Electron capture from hydrogen (n = 3) into N⁶⁺ (n = 14)

An electron in ℝ³ has H = −½Δ − 7/r_A − 1/r_B in atomic units, with A and B fixed R apart. In ξ = (r_A+r_B)/R and η = (r_B−r_A)/R, the level 14rδ of NH⁷⁺ has axial angular momentum m = 2, no node in ξ and 11 nodes in η, and 15tδ has one more in η (the names are those of the united atom). How close do their energies E come for 60 ≤ R ≤ 90?

Bounds are rounded outwards (lower ones down, upper ones up). Percentages and the tables' bounds on the gap come from the printed numbers.

A's n = 14 parabolic state with n₁ = 0, n₂ = 11 has E ≈ −1/8 − 1/R − 33/R² − 1062/R³, and B's n = 3 state with n₂ = 0 has E ≈ −1/18 − 7/R + 252/R³. To order 1/R these uncertified curves meet at 6/(5/72) = 86.4, and with all their terms at 77.0. Their combinations have 11 + 0 = 11 or 12 nodes in η.

With E = −2p²/R², 2r_Ar_B(H−E) is the sum of X = −∂(ξ²−1)∂ + 4/(ξ²−1) + p²(ξ²−1) − 8Rξ on ξ > 1 and Y = −∂(1−η²)∂ + 4/(1−η²) + p²(1−η²) − 6Rη on |η| < 1. Both levels use X's lowest eigenvalue α, with Y's twelfth or 13th β. Those never coincide, so 14rδ and 15tδ can't cross. As α + β grows with p and vanishes at a level, the level is above a trial energy exactly when α + β > 0 there. On Laguerre and Legendre series, X and Y are diagonal plus a sum of squares. Dropping the squares beyond a cut gives exact floors under α and β, and zeroing the coefficients beyond it gives ceilings.
At R = 75.9 and p = 20.68, 14rδ has α ≤ −532.0 and β ≤ 531.3, so α + β ≤ −0.7, and 15tδ has α ≥ −532.1 and β ≥ 532.9, so α + β ≥ 0.8. In Y, 427.7(1−η²) − 455.4η crests at η = −0.53 with the value 548.9, 17.7 above 14rδ's β ≈ 531.2, so the electron has to tunnel from B to A.

At 75.9, cuts at N Laguerre and L Legendre terms give:
N | L | 14rδ | 15tδ | apart by at least | time
3 | 23 | [−0.302, −0.146] | [−0.264, −0.135] | overlap | 20 ms
3 | 26 | [−0.222, −0.148] | [−0.189, −0.141] | overlap | 20 ms
3 | 29 | [−0.1534, −0.1484] | [−0.1516, −0.1464] | overlap | 20 ms
4 | 32 | [−0.14944, −0.14876] | [−0.14824, −0.14791] | 0.00052 | 20 ms
4 | 35 | [−0.148891, −0.148852] | [−0.148037, −0.147992] | 0.000815 | 20 ms
5 | 38 | [−0.148856, −0.148855] | [−0.147997, −0.147996] | 0.000858 | 20 ms

From 60 to 90 the two trade places. The last column has each one's probability (uncertified) of being on B's side of the crest in Y's potential.
R | 14rδ | 15tδ | gap ≤ | on B
60 | [−0.173, −0.172] | [−0.161, −0.160] | 0.013 | 0.71, 0.20
73 | [−0.1524, −0.1523] | [−0.1502, −0.1501] | 0.0023 | 0.87, 0.13
75 | [−0.1498, −0.1497] | [−0.1488, −0.1487] | 0.0011 | 0.68, 0.32
75.9 | [−0.1488554, −0.1488553] | [−0.1479961, −0.1479960] | 0.000860 | 0.38, 0.62
76.5 | [−0.14837, −0.14836] | [−0.14741, −0.14740] | 0.00097 | 0.19, 0.81
78 | [−0.1475, −0.1474] | [−0.1458, −0.1457] | 0.0018 | 0.03, 0.96
90 | [−0.1426, −0.1425] | [−0.1336, −0.1335] | 0.0091 | <0.01, >0.99

A table says nothing between its rows, but the product RE falls as R grows, by the virial theorem. So on a stretch [x, y] the gap is at least (y × 15tδ's floor at y − x × 14rδ's ceiling at x)/y. For instance,
on [84.7, 90], (84.7×0.1443 − 90×0.1336)/90 ≥ 0.00220;
on [81.5, 84.7], (81.5×0.1456 − 84.7×0.1385)/84.7 ≥ 0.00159;
on [79.5, 81.5], (79.5×0.1466 − 81.5×0.1419)/81.5 ≥ 0.00110;
on [75.97, 76.24], (75.97×0.14879 − 76.24×0.14767)/76.24 ≥ 0.000593;
on [75.7, 75.97], (75.7×0.14904 − 75.97×0.14794)/75.97 ≥ 0.000570;
on [75.41, 75.7], (75.41×0.14934 − 75.7×0.14818)/75.7 ≥ 0.000587;
on [60.1, 66.5], (60.1×0.1725 − 66.5×0.155)/66.5 ≥ 0.000898;
on [60, 60.1], (60×0.172 − 60.1×0.161)/60.1 ≥ 0.0107.
19 stretches prove a gap of at least 0.000500, 39 stretches (1.2 s) prove 0.000800, and 74 stretches (2.4 s) prove 0.000845. So the least gap is in [0.000845, 0.000860], which fixes it to 1.8%; its top end is 1.5% of hydrogen's n = 3 binding energy.

The slopes of the two series differ by 6/R² − 66/R³ − 3942/R⁴ = 0.000772 at R = 75.9. With that, Landau–Zener theory (no bound) gives even odds of capture in one passage at the radial speed π(0.000860)²/(2 ln 2 × 0.000772) = 0.0022.